Gap of the AKLT model on a decorated cubic lattice

Put a spin 3 on each vertex of degree 6 of the cubic lattice (the hubs), and 2 spins 1 along each edge. H sums, over neighbouring pairs, the projector on their highest total spin. Its unique ground state Ω has one spin-½ singlet on each bond. Bound the gap Δ on all large tori.

All bounds and ranges are rounded outwards (lower limits down, upper ones up). The percentage width comes from the printed bounds.

A star is a hub with ℓ sites on each leg. Its zero-energy states are labelled by a free spin ½ at the end of each leg. Their Gram matrix is the hub's symmetrizer, with each site multiplying its leg's σᶻ by −1/3 and σˣ, σʸ by −1/3. Normalized to mean 1, it has the eigenvalues
ℓ = 1: 512/729 (×5), 1792/2187 (×27), 3968/3645 (×25), 8128/5103 (×7)
ℓ = 2: 0.9634 (×5), 0.9795 (×27), 1.012 (×25), 1.062 (×7)

Neighbouring stars share 2ℓ − 2 sites. Let δ be the cosine of the least nonzero angle between their zero-energy spaces, which such Gram matrices determine. The projectors P on the stars' excited states obey {P,P′} ≥ −δ(P + P′), and other pairs commute. So ΣP has a gap of at least 1 − 6δ:
ℓ | shared sites b | (1/3)ᵇ, for comparison | δ ≤ | 1 − 6δ ≥ | seconds, including any work on the star's gap below
2 | 2 | 0.111 | 0.129 | 0.226 | 19

The star with ℓ = 1 can be diagonalized. Its lowest sectors:
Sᶻ | states | zero modes | next level ≥
0 | 673 | 20 | 0.0664
1 | 644 | 15 | 0.0664
2 | 560 | 6 | 0.0664
3 | 435 | 1 | 0.0664
4 | 294 | 0 | 0.0664
5 | 168 | 0 | 0.3641
Longer legs are glued on one at a time, each sharing one site with the star. Parts with gaps e and e′, whose zero-energy spaces meet at cosine d, have a joint gap of at least [e + e′ − √((e − e′)² + 4ee′d²)]/2. A star's terms add up to at least eP, and no bond lies in more than two stars, so H ≥ (e/2)ΣP.
For ℓ = 2, a leg has e′ ≥ 0.9999. The steps have d ≤ 0.589, 0.577, 0.556, 0.523, 0.49, 0.458 and leave e ≥ 0.0423, 0.0278, 0.019, 0.0137, 0.0103, 0.00812. So Δ ≥ 0.00812 × 0.226/2 ≥ 0.000917.

Upper bound. Act on Ω with Σ(−1)ⁱuᵢOᵢ over the spins 1 of one edge, which by symmetry gives a state orthogonal to it. On that edge and its two hubs, Ω is an unknown mixture within 36 zero-energy states, so the trial energy lies between the extreme eigenvalues of a problem of that size. Where O = Sᶻ and S⁺ share a u, only the better is listed:
O | u | trial energy
Sᶻ | 1, 1 | 0.275 to 0.665

So the model is gapped, with 0.000917 ≤ Δ ≤ 0.665, a width of 99.9% of the upper bound.